The binding threshold of a Mie (6, 3) potential in five dimensions

(a) A particle in five dimensions has H = −∇² + V with V = gP and P = 1/r⁶ − 1/r³ (ħ²/2m = 1). Enclose the coupling g* > 0 above which it has a negative level with angular momentum ℓ = 1.
(b) As in (a), with ℓ = 2.
(c) As in (a), with ℓ = 3.

Bounds are rounded outwards (lower ones down, upper ones up). Gaps and percentages come from the rounded numbers as printed.

(a) Writing ψ = rYf(r), with Y a spherical harmonic, makes f a radial function in 7 dimensions, with ∇²f = f″ + 6f′/r and weight r⁶. For real W(r), integrating ‖f′ + Wf‖² by parts gives H = A†A + U, with A = d/dr + W and U = V + div W − W², where div W = W′ + 6W/r (it is enough to treat f that vanish near r = 0). As A†A ≥ 0, H ≥ inf U, and a number lies under U if the difference can be written with no negative term. If U ≥ 0 at some g, nothing binds there or at any smaller g.

At g = 11, W = 5/(2r) has
  div W = 25/(2r²) and W² = 25/(4r²)
  r⁶U = 25r⁴/4 − 11r³ + 11 = (r − 3/2)²(25r²/4 + 176r/27 + 44/9) + 133r³/108 + 29r²/48 ≥ 0
so g* ≥ 11.

At g = 18, W = 5/r − 5/r² has
  div W = 25/r² − 20/r³ and W² = 25/r² − 50/r³ + 25/r⁴
  r⁶U = 12r³ − 25r² + 18 = (r − 3/2)²(12r + 7) + 4(r − 3/4)² ≥ 0
so g* ≥ 18.

At g = 21, W = 9/(2r) − 2/r² − 4/r³ has
  div W = 45/(2r²) − 8/r³ − 12/r⁴ and W² = 81/(4r²) − 18/r³ − 32/r⁴ + 16/r⁵ + 16/r⁶
  r⁶U = 9r⁴/4 − 11r³ + 20r² − 16r + 5 = (r − 3/2)²[(9/4)(r − 17/18)² + 13/72] + r/8 + 5/64 ≥ 0
so g* ≥ 21.

Take f = (1 + 2r)φ with φ = r³ e^(−3r). Averaging over the normalized φ², ⟨rⁿ⁺¹⟩/⟨rⁿ⟩ = (n + 13)/6, so ⟨1/r⁶⟩ = 27/385, ⟨1/r⁵⟩ = 9/110, ⟨1/r⁴⟩ = 6/55, ⟨1/r³⟩ = 9/55, ⟨1/r²⟩ = 3/11, ⟨1/r⟩ = 1/2, ⟨r⟩ = 13/6 and ⟨r²⟩ = 91/18. Then
  kinetic = ⟨36r² − 60r − 11 + 30/r + 9/r²⟩ = 182 − 130 − 11 + 15 + 27/11 = 643/11
  potential/g = ⟨−4/r − 4/r² − 1/r³ + 4/r⁴ + 4/r⁵ + 1/r⁶⟩ = −2 − 12/11 − 9/55 + 24/55 + 18/55 + 27/385 = −932/385
so it binds once g > (643/11)/(932/385) = 22505/932, and g* ≤ 22505/932 < 24.2.

So 21.0 ≤ g* ≤ 24.2, a gap of 15% of g* itself. Numerically (uncertified) g* ≈ 21.58. On the same scale the lower bounds 11.0, 18.0 and 21.0 miss it by 49%, 17% and 2.7%, and the upper by 12%.

(b) Writing ψ = r²Yf(r), with Y a spherical harmonic, makes f a radial function in 9 dimensions, with ∇²f = f″ + 8f′/r and weight r⁸. For real W(r), integrating ‖f′ + Wf‖² by parts gives H = A†A + U, with A = d/dr + W and U = V + div W − W², where div W = W′ + 8W/r (it is enough to treat f that vanish near r = 0).

At g = 19, W = 3/r has
  div W = 21/r² and W² = 9/r²
  r⁶U = 12r⁴ − 19r³ + 19 = r(r − 3/2)²(12r + 17) + 24(r − 51/64)² + 1925/512 ≥ 0
so g* ≥ 19.

At g = 31, W = 6/r − 5/r² has
  div W = 42/r² − 30/r³ and W² = 36/r² − 60/r³ + 25/r⁴
  r⁶U = 6r⁴ − r³ − 25r² + 31 = (r − 3/2)²(6r² + 17r + 99/8) + (1/8)(r − 9/2)² + 5/8 ≥ 0
so g* ≥ 31.

At g = 36, W = 13/(2r) − 3/r² − 5/r³ has
  div W = 91/(2r²) − 18/r³ − 25/r⁴ and W² = 169/(4r²) − 39/r³ − 56/r⁴ + 30/r⁵ + 25/r⁶
  r⁶U = 13r⁴/4 − 15r³ + 31r² − 30r + 11 = (r − 1)²[(13/4)(r − 17/13)² + 135/26] + 1/4 ≥ 0
so g* ≥ 36.

Take f = φ = r³ e^(−3r). Averaging over the normalized φ², ⟨rⁿ⁺¹⟩/⟨rⁿ⟩ = (n + 15)/6, so ⟨1/r⁶⟩ = 108/5005, ⟨1/r³⟩ = 9/91, ⟨1/r²⟩ = 18/91 and ⟨1/r⟩ = 3/7. Then
  kinetic = ⟨9 − 18/r + 9/r²⟩ = 9 − 54/7 + 162/91 = 279/91
  potential/g = ⟨−1/r³ + 1/r⁶⟩ = −9/91 + 108/5005 = −387/5005
so it binds once g > (279/91)/(387/5005) = 1705/43, and g* ≤ 1705/43 < 39.7.

So 36.0 ≤ g* ≤ 39.7, a gap of 9.9% of g* itself. Numerically (uncertified) g* ≈ 37.27. On the same scale the lower bounds 19.0, 31.0 and 36.0 miss it by 49%, 17% and 3.4%, and the upper by 6.5%.

(c) Writing ψ = r³Yf(r), with Y a spherical harmonic, makes f a radial function in 11 dimensions, with ∇²f = f″ + 10f′/r and weight r¹⁰. For real W(r), integrating ‖f′ + Wf‖² by parts gives H = A†A + U, with A = d/dr + W and U = V + div W − W², where div W = W′ + 10W/r (it is enough to treat f that vanish near r = 0).

At g = 39, W = 9/(2r) has
  div W = 81/(2r²) and W² = 81/(4r²)
  r⁶U = 81r⁴/4 − 39r³ + 39 = (r − 3/2)²(81r²/4 + 87r/4 + 52/3) + 113r²/48 + 49r/16 ≥ 0
so g* ≥ 39.

At g = 52, W = 9/r − 8/r² has
  div W = 81/r² − 64/r³ and W² = 81/r² − 144/r³ + 64/r⁴
  r⁶U = 28r³ − 64r² + 52 = (r − 3/2)²(28r + 19) + (r − 3)² + 1/4 ≥ 0
so g* ≥ 52.

At g = 56, W = 17/(2r) − 7/(2r²) − 13/(2r³) has
  div W = 153/(2r²) − 28/r³ − 91/(2r⁴) and W² = 289/(4r²) − 119/(2r³) − 393/(4r⁴) + 91/(2r⁵) + 169/(4r⁶)
  r⁶U = 17r⁴/4 − 49r³/2 + 211r²/4 − 91r/2 + 55/4 = (r − 3/4)²[(17/4)(r − 9/4)² + r + 45/32] + (1/4)(r − 59/32)² + 27/4096 ≥ 0
so g* ≥ 56.

Take f = φ = r⁵ e^(−5r). Averaging over the normalized φ², ⟨rⁿ⁺¹⟩/⟨rⁿ⟩ = (n + 21)/10, so ⟨1/r⁶⟩ = 625/17442, ⟨1/r³⟩ = 25/171, ⟨1/r²⟩ = 5/19 and ⟨1/r⟩ = 1/2. Then
  kinetic = ⟨25 − 50/r + 25/r²⟩ = 25 − 25 + 125/19 = 125/19
  potential/g = ⟨−1/r³ + 1/r⁶⟩ = −25/171 + 625/17442 = −1925/17442
so it binds once g > (125/19)/(1925/17442) = 4590/77, and g* ≤ 4590/77 < 59.7.

So 56.0 ≤ g* ≤ 59.7, a gap of 6.5% of g* itself. Numerically (uncertified) g* ≈ 57.19. On the same scale the lower bounds 39.0, 52.0 and 56.0 miss it by 32%, 9.1% and 2.1%, and the upper by 4.4%.